Free energy of the four-level solid-on-solid model on the Cairo pentagonal lattice

The infinite Cairo pentagonal lattice has sites A to F in each cell (x,y). The bonds are A–B, A–C, A–E(0,−1), B–C(1,0), B–D, B–F(0,−1), C–E, D–E, D–F, E–F(−1,0) and their translates, where a bare letter means cell 0. Each site has a height h = 0 to 3, with steps gᵢⱼ = |hᵢ − hⱼ|, and eᵢ is 1 at either wall (h = 0 or 3) and 0 between them. The Boltzmann weight has a factor (2/3)^gᵢⱼ for each bond and 3^eᵢ for each site. Z sums these weights on a box of N sites with free boundaries. Bound p = lim (ln Z)/N, which is −βf per site.

Bounds are rounded outwards (lower ones down, upper ones up). Gaps and percentages come from the printed numbers.

Give the states 0, 1, 2, 3 independent probabilities (4/5, 3/25, 1/25, 1/25) on A, C, D and F; (11/13, 11/104, 3/104, 1/52) on B and E. By Gibbs–Bogoliubov, p is at least any state's entropy plus its mean log weight, here 0.6460 + 0.8085 ln(2/3) + 0.8485 ln 3, so p ≥ 1.2503.

Order the sites by y, then x, then letter, and write the weight as a product of one factor W per site, which depends on that site and on a few earlier ones, its shield. Summing over the last site turns its W into a number R(shield), and so on backwards, so each site multiplies Z by between min R and max R. Moving a positive factor from some sites in one W to their translates in another leaves p unchanged, and can make R more even. Each site is numbered 0, and its shield 1, 2, … is the first k of its list, but always includes those before the semicolon, with which it interacts.
A: E(0,−1); F(0,−1), B(−1,0), F(−1,0), E(1,−1)
B: A, F(0,−1); F(−1,0), E(1,−1), F(1,−1)
C: A, B(−1,0); F(−1,0), B, E(−1,0)
D: B; F(−1,0), C, F(1,−1), E(1,−1)
E: D, C, F(−1,0); E(−1,0), B
F: D; E, B, F(1,−1), E(1,−1)
Shield states are listed up to reflecting the heights.

With nothing moved, only the sites that interact with site 0 matter.
A: W = (2/3)^g₀₁ · 3^e₀, and R = 3 + 2/3 + 4/9 + 8/9 = 5 always.
B: W = (2/3)^(g₀₁ + g₀₂) · 3^e₀, so R(00) = 3 + 4/9 + 16/81 + 64/243 = 949/243, R(01) = R(10) = 2 + 2/3 + 8/27 + 32/81 = 272/81, R(02) = R(13) = 4/3 + 2×4/9 + 16/27 = 76/27, R(03) = 2×8/9 + 2×8/27 = 64/27, R(11) = 4/3 + 1 + 4/9 + 16/27 = 91/27, R(12) = 2×8/9 + 2×2/3 = 28/9.
C: W = (2/3)^(g₀₁ + g₀₂) · 3^e₀, so R(00) = 3 + 4/9 + 16/81 + 64/243 = 949/243, R(01) = R(10) = 2 + 2/3 + 8/27 + 32/81 = 272/81, R(02) = R(13) = 4/3 + 2×4/9 + 16/27 = 76/27, R(03) = 2×8/9 + 2×8/27 = 64/27, R(11) = 4/3 + 1 + 4/9 + 16/27 = 91/27, R(12) = 2×8/9 + 2×2/3 = 28/9.
D: W = (2/3)^g₀₁ · 3^e₀, and R = 3 + 2/3 + 4/9 + 8/9 = 5 always.
E: W = (2/3)^(g₀₁ + g₀₂ + g₀₃) · 3^e₀. The 32 sums run from R(003) = 0.88889 + 0.19753 + 0.13169 + 0.26337 ≈ 1.481 to R(000) = 3.000 + 0.296 + 0.088 + 0.078 = 3.462.
F: W = (2/3)^g₀₁ · 3^e₀, and R = 3 + 2/3 + 4/9 + 8/9 = 5 always.
Hence, rounding outwards, 5 × 64/27 × 64/27 × 5 × 1.481 × 5 ≤ e^(6p) ≤ 5 × 949/243 × 949/243 × 5 × 3.463 × 5, and 1.157 ≤ p ≤ 1.466.

At k = 2, move factors from 1,2 of A to 2,0 of F and 1,2 of B to 0,2 of A.
A: W = (2/3)^g₀₁ · 3^e₀ · (14/13)^g₁₂ · (6/7)^g₀₂, so R(00) = 4.458, R(01) = 4.601, R(02) = 2.556 + 0.663 + 0.515 + 0.884 = 4.618, R(03) = 4.557, R(10) = 4.509, R(11) = 1.714 + 1 + 0.571 + 0.980 = 4.265, R(12) = 4.454, R(13) = 4.522.
B: W = (2/3)^(g₀₁ + g₀₂) · 3^e₀ · (7/6)^g₁₂, so R(00) = 3 + 4/9 + 16/81 + 64/243 = 949/243, R(01) = R(10) = 7/3 + 7/9 + 28/81 + 112/243 = 952/243, R(02) = R(13) = 49/27 + 2×49/81 + 196/243 = 931/243, R(03) = 2×343/243 + 2×343/729 = 2744/729, R(11) = 4/3 + 1 + 4/9 + 16/27 = 91/27, R(12) = 2×28/27 + 2×7/9 = 98/27.
C: W = (2/3)^(g₀₁ + g₀₂) · 3^e₀, so R(00) = 3 + 4/9 + 16/81 + 64/243 = 949/243, R(01) = R(10) = 2 + 2/3 + 8/27 + 32/81 = 272/81, R(02) = R(13) = 4/3 + 2×4/9 + 16/27 = 76/27, R(03) = 2×8/9 + 2×8/27 = 64/27, R(11) = 4/3 + 1 + 4/9 + 16/27 = 91/27, R(12) = 2×8/9 + 2×2/3 = 28/9.
D: W = (2/3)^g₀₁ · 3^e₀, and R = 3 + 2/3 + 4/9 + 8/9 = 5 always.
E: W = (2/3)^(g₀₁ + g₀₂ + g₀₃) · 3^e₀. The 32 sums run from R(003) = 0.88889 + 0.19753 + 0.13169 + 0.26337 ≈ 1.481 to R(000) = 3.000 + 0.296 + 0.088 + 0.078 = 3.462.
F: W = (2/3)^g₀₁ · 3^e₀ · (13/14)^g₀₂, so R(00) = 3.000 + 0.619 + 0.383 + 0.712 = 4.714, R(01) = 4.632, R(02) = 4.476, R(03) = 2.4020 + 0.5748 + 0.4127 + 0.8889 ≈ 4.278, R(10) = 4.571, R(11) = 4.626, R(12) = 4.558, R(13) = 4.416.
Hence, rounding outwards, 4.265 × 91/27 × 64/27 × 5 × 1.481 × 4.278 ≤ e^(6p) ≤ 4.619 × 952/243 × 949/243 × 5 × 3.463 × 4.714, and 1.164 ≤ p ≤ 1.444.

Next, arbitrary moved factors are optimized for each side separately, the lower one by a local search. The upper bound is then the Markov entropy decomposition, which replaces the entropy per site by that of a site given its shield. Gaps are relative to Δ = p − 1.0909, the gain over uniformly random states, which is 0.220 at the midpoint of the best bounds.
k | shield states | p ≥ | p ≤ | gap/Δ | time
1 | 54 | 1.272 | 1.442 | 77% | 0.2 s
2 | 72 | 1.278 | 1.390 | 51% | 0.2 s
3 | 192 | 1.288 | 1.348 | 27% | 0.3 s
4 | 768 | 1.295 | 1.331 | 16% | 2 s
5 | 3,072 | 1.299 | 1.322 | 10% | 19 s

The Bethe approximation, 1.2974, lies 0.73% of Δ below the best lower bound. At k = 3, the upper bound is 1.466 with nothing moved, 1.442 with one-site factors, 1.349 with pairs and 1.348 with triples, as with all factors.

The local distribution that attains the k = 5 upper bound has, uncertified, ⟨gᵢⱼ⟩ = 0.721 and ⟨eᵢ⟩ = 0.782, against 0.485 and 0.848 in the product state. With the weight 3^(eᵢ) changed to w^(eᵢ), w = 2 gives p ≤ 1.032 and w = 9/2 gives p ≤ 1.659. As p is convex in ln w, with slope ⟨eᵢ⟩, chords to p ≥ 1.299 prove 0.65 ≤ ⟨eᵢ⟩ ≤ 0.89, averaged over sites.